The kinetic energy of carbonyl fluoride from density matrices under an energy cap

Carbonyl fluoride, F₂CO, is planar (yz), with C–O in that order along the twofold axis z. It has C–F = 1.32 Å, C–O = 1.17 Å and ∠FCO = 126°. Ĥ is the Coulomb Hamiltonian of 8 electrons (24 more are frozen) in 8 orbitals: 8a₁² 4b₂² 2b₁² 5b₂² of Hartree–Fock (RHF) in cc-pVDZ, and the 4 virtual combinations closest to the STO-3G space. Its rounded integrals define a finite-basis problem, not the continuum one. Energies are in mEh, with totals counted from E(RHF) = −311.633 Eh. The Fock levels are 8a₁ −700 (55% on O), 4b₂ −695 (99% on F), 2b₁ −573 (65% on O), 5b₂ −553 (82% on O), 3b₁ 213 (61% on C), 9a₁ 426 (57% on C), 6b₂ 564 (63% on C) and 10a₁ 913 (57% on C). Percentages are uncertified weights of orbitals on sets of like atoms and, below, of vectors in excitations i → a of the RHF determinant (only the largest are listed).

ψ is the lowest of 480 ¹A₁ states (in C₂v), and A is the kinetic energy, ½Σp² over the 8 active electrons (in Eh). Operators are projected on these states. Enclose ⟨A⟩ in ψ by semidefinite programs over the 337 elements of the one- and two-electron density matrices, given the electron number N, the spin S and an upper bound U on the energy. Bounds are rounded outwards. Widths are taken from the printed bounds; other table entries, intermediate steps and diagnostics use unrounded values.

The one-electron matrix of A has the rounded eigenvalues 2.3, 2.58, 2.86, 3.07, 3.46, 4.29, 4.84, 4.88. Filling the unrounded ones from either end with 4 pairs gives A₋ = 21.6 ≤ A ≤ A₊ = 35. Shell by shell, RHF gives 2×2.893 (8a₁) + 2×3.422 (4b₂) + 2×2.344 (2b₁) + 2×2.617 (5b₂) ≈ 22.55. Every state has ⟨O†O⟩ ≥ 0 for O ~ aa (D), a†a† (Q) and a†a (G), and ⟨O†O + OO†⟩ ≥ 0 for aaa (T1) and a†aa (T2). For O ~ a†a that keep its spin and spatial symmetry, the eigenstate ψ also obeys 7 Brillouin equations ⟨[Ĥ, O]⟩ = 0 (B) and, being the lowest, stability, ⟨[O†, [Ĥ, O]]⟩ ≥ 0 (St). So ⟨A⟩ lies between the extremes of A over all density matrices that pass these tests and have ⟨Ĥ⟩ ≤ U; no gap is needed. With U = −50.55, from full CI, verified dual solutions give these intervals, whose widths are in units of 0.0584, the distance from RHF's 22.5515 to the uncertified true 22.6099:
conditions | largest block | seconds | energy ≥ | ⟨A⟩ | width
D and occupations ≤ 2 | 15 | 0.44 | −2548 | [21.6, 31.7] | 170
DQ | 15 | 0.50 | −264 | [22.4, 26.4] | 68
DQG | 22 | 1.2 | −53.6 | [22.55, 22.70] | 2.6
DQG + B | 22 | 1.2 | −53.6 | [22.580, 22.664] | 1.4
DQG + T1 + T2 | 144 | 27 | −50.67 | [22.596, 22.625] | 0.50
DQG + T1 + T2 + B | 144 | 27 | −50.67 | [22.603, 22.619] | 0.27

B removes 44% of the DQG width. It cannot raise the energy bound, since the relaxed set is closed under orbital rotations. T1 and T2 take the distance from that bound to U from 3.05 to 0.12, for which a square-root law predicts a width of 0.15×√(0.12/3.05) ≈ 0.030; it is 0.029. Keeping occupations between 0 and 2, DQG + B gives [22.57, 22.71] without D, [22.57, 22.69] without Q and [22.5, 26.3] without G.

On states of this N and S, with the squares O†O sorted by O's spin, the DQG certificates read, with rounded multipliers, A − 22.55 ⪰ 0.00989(U − Ĥ) + squares, whose mean in ψ includes 59% from singlet G, 17% from triplet G and 8.3% from singlet D; and 22.70 − A ⪰ 0.0144(U − Ĥ) + squares, whose mean in ψ includes 61% from singlet G, 14% from triplet G and 12% from singlet D. DQG's extreme one-electron density matrices (uncertified) differ most in:
element | of A | at the minimum | in ψ | at the maximum
2b₁–3b₁ | 0.19 | −0.090 | −0.029 | 0.026
8a₁–9a₁ | 0.22 | −0.049 | 0.003 | 0.062
5b₂–6b₂ | 0.01 | 0.012 | 0.032 | 0.055
8a₁–10a₁ | 0.12 | −0.037 | −0.019 | −0.001
The minimum has |⟨[Ĥ, O]⟩| = 70 for the rotation of 8a₁ into 9a₁, and a violated doublet T2 condition, led by a†(6b₂) a(6b₂) a(5b₂). The maximum has |⟨[Ĥ, O]⟩| = 78 for the rotation of 8a₁ into 9a₁, and a violated doublet T2 condition, led by a†(6b₂) a(10a₁) a(5b₂).

Looser caps give these intervals, beside the extremes over genuine states under the same cap:
cap U | all ¹A₁ states (uncertified) | DQG | DQG + B | DQG + B + St
none | – | [21.6, 35.0] | [22.1, 34.5] | [22.2, 32.2]
0 (RHF) | [22.42, 23.02] | [22.42, 23.05] | [22.52, 22.93] | [22.52, 22.93]
−48.5 (CISD) | [22.56, 22.67] | [22.53, 22.73] | [22.57, 22.69] | [22.57, 22.69]
−50.55 (full CI) | [22.6062, 22.6137] | [22.55, 22.70] | [22.580, 22.664] | [22.580, 22.664]

Under the RHF cap, DQG + B gives a narrower interval than perfect knowledge of which density matrices belong to states would. With no cap, B and St leave 75% of DQG's interval, and B alone 93%. The RHF value, 22.5515, is first excluded by DQG + B, and DQG + T1 + T2 + B proves that correlation in this space raises ⟨A⟩ by 0.051 to 0.068 Eh.